Classical spins with Dzyaloshinskii–Moriya and single-ion terms on the 1/5-depleted square lattice, with J₁, D₁, J₁′ and A

The infinite 1/5-depleted square lattice consists of the integer points (x, y) with x + 2y not divisible by 5, with metric R² = x² + y². Each site has a classical unit vector S in three dimensions, and each pair of class 1 has the energy J₁ S·S′ + D₁ n·(S×S′) and each pair of class 1′ has the energy J₁′ S·S′. For the separation (x, y) from S to S′, n is the shortest integer vector along (x, y, 0). Each site adds A S_z².

class | R² | example | pairs per site
1 | 1 | (1,0) to (2,0) | 1
1′ | 1 | (0,1) to (1,1) | 1/2

Bound the ground-state energy per site, E₀, for (J₁, D₁, J₁′, A) = (−4, 3, −2, 3), (6, 3, −2, −3), (4, −4, 2, 1) and (−5, −3, 1, −1).

Decimal bounds are rounded outwards (lower ones down, upper ones up). Gaps come from the printed bounds.

The Luttinger–Tisza method relaxes |S| = 1 on every site to ⟨|S|²⟩ = 1 on average. The energy is then a quadratic form in Fourier modes, so E₀ ≥ min λ(k), where λ is the lowest eigenvalue of Λ = ½ Σ M e^(ik·r), summed over the separations r from one sublattice to another, with M the matrix of a bond S·MS′ (and twice the single-ion matrix at r = 0). Here k·r = ux + vy, and the sublattices are those of (0,1), (0,2), (1,0) and (1,1). The nonzero upper entries are
Λ(1x,2x) = Λ(1y,2y) = Λ(1z,2z) = Λ(3x,4x) = Λ(3y,4y) = Λ(3z,4z) = (1/2)J₁ e^(iv)
Λ(1x,2z) = Λ(3x,4z) = −(1/2)D₁ e^(iv)
Λ(1x,3x) = Λ(1y,3y) = Λ(1z,3z) = Λ(2x,4x) = Λ(2y,4y) = Λ(2z,4z) = (1/2)J₁ e^(−iu)
Λ(1x,4x) = Λ(1y,4y) = Λ(1z,4z) = (1/2)J₁′ e^(iu)
Λ(1y,3z) = Λ(2y,4z) = −(1/2)D₁ e^(−iu)
Λ(1z,1z) = Λ(2z,2z) = Λ(3z,3z) = Λ(4z,4z) = A
Λ(1z,2x) = Λ(3z,4x) = (1/2)D₁ e^(iv)
Λ(1z,3y) = Λ(2z,4y) = (1/2)D₁ e^(−iu)
Λ(2x,3x) = Λ(2y,3y) = Λ(2z,3z) = (1/2)J₁′ e^(iv)

Symmetric points of the zone, with some exact eigenvalues, are:
k₁ = (0°, 0°): −J₁′/2 (×2), and ten more
k₂ = (36°, 72°): −J₁′/2, J₁′/2, and ten more
k₃ = (108°, 36°): J₁′/2 (×2), and ten more

For (−4, 3, −2, 3), the largest singular value of M is 5 in class 1 and 2 in class 1′, and the single-ion term is at least 0, so term by term E₀ ≥ −5 − (1/2)·2 = −6.
In floating point, λ = −5.2506, −4.5623, −3.4353 at the symmetric points. The least found is −5.2506, at k₁. A grid of N steps along each reciprocal period misses at most B(2π/N)²/8, where B sums bounds on Λ's second derivatives in those phases. With B = 43/25, the grids N = 8, 64, 8192 (refined only where needed, in interval arithmetic) each have the least λ = −5.2506, and so prove E₀ ≥ −5.39, −5.2527, −5.2507, in 0.3 s.
Noncoplanar spins with periods (2,−1), (1,2), pointing along [1972,60,−329] at (1,0); [1972,−60,−329] at (0,1); [1972,−60,329] at (1,1); [1972,60,329] at (0,2), have energies per site, coupling by coupling, of (−3.8846, −0.5013, −0.9459, 0.0812) and E ≤ −5.2506. So −5.2507 ≤ E₀ ≤ −5.2506. Relative to the size of the upper bound, the gaps were 14% (terms) and 0.0019% (Luttinger–Tisza, all from the grid and rounding).

For (6, 3, −2, −3), the largest singular value of M is √45 in class 1 and 2 in class 1′, and the single-ion term is at least −3, so term by term E₀ ≥ −√45 − (1/2)·2 − 3 ≥ −10.71.
Here λ = −10.3949, −9.5667, −8.5927 at the symmetric points. The least found is −10.3949, at k₁. With B = 53/25, the grids N = 8, 64, 8192 each have the least λ = −10.3949, and so prove E₀ ≥ −10.56, −10.3975, −10.3950, in 0.1 s.
Noncoplanar spins with periods (2,−1), (1,2), pointing along [259,−259,−1966] at (1,0); [−259,−259,1966] at (0,1); [259,259,1966] at (1,1); [−259,259,−1966] at (0,2), have energies (−5.7987, −0.7639, −0.9329, −2.8994) and E ≤ −10.3949. So −10.3950 ≤ E₀ ≤ −10.3949. The gaps were 3.0% (terms) and 0.00096% (Luttinger–Tisza, all from the grid and rounding).

For (4, −4, 2, 1), the largest singular value of M is √32 in class 1 and 2 in class 1′, and the single-ion term is at least 0, so term by term E₀ ≥ −√32 − (1/2)·2 ≥ −6.66.
Here λ = −4.3723, −5.1529, −5.5637 at the symmetric points. The least found is −5.6610, at k = (95.8°, 11.6°). With B = 48/25, the grids N = 8, 64, 8192 have the least λ = −5.6491, −5.66098, −5.6610, and so prove E₀ ≥ −5.80, −5.6633, −5.6611, in 0.5 s. The eigenvector there is elliptical, with axis ratio 0.62 on the first sublattice.
Noncoplanar spins, optimized in the 24-site cell with periods (4,−2), (3,6) (directions not listed), have energies (−3.32509, −1.74580, −0.93666, 0.35918) and E ≤ −5.6483. So −5.6611 ≤ E₀ ≤ −5.6483. The gaps were 18% (terms) and 0.23% (Luttinger–Tisza).

For (−5, −3, 1, −1), the largest singular value of M is √34 in class 1 and 1 in class 1′, and the single-ion term is at least −1, so term by term E₀ ≥ −√34 − (1/2)·1 − 1 ≥ −7.34.
Here λ = −6.2787, −6.7051, −7.0927 at the symmetric points. The least found is −7.0927, at k₃. With B = 44/25, the grids N = 8, 64, 8192 each have the least λ = −7.092676, and so prove E₀ ≥ −7.23, −7.0948, −7.0927, in 0.1 s.
Noncoplanar spins, optimized in the 8-site cell with periods (3,1), (−1,3) (directions not listed), have energies (−4.63708, −1.10076, −0.42742, −0.92742) and E ≤ −7.0926. So −7.0927 ≤ E₀ ≤ −7.0926. The gaps were 3.5% (terms) and 0.0014% (Luttinger–Tisza, all from the grid and rounding).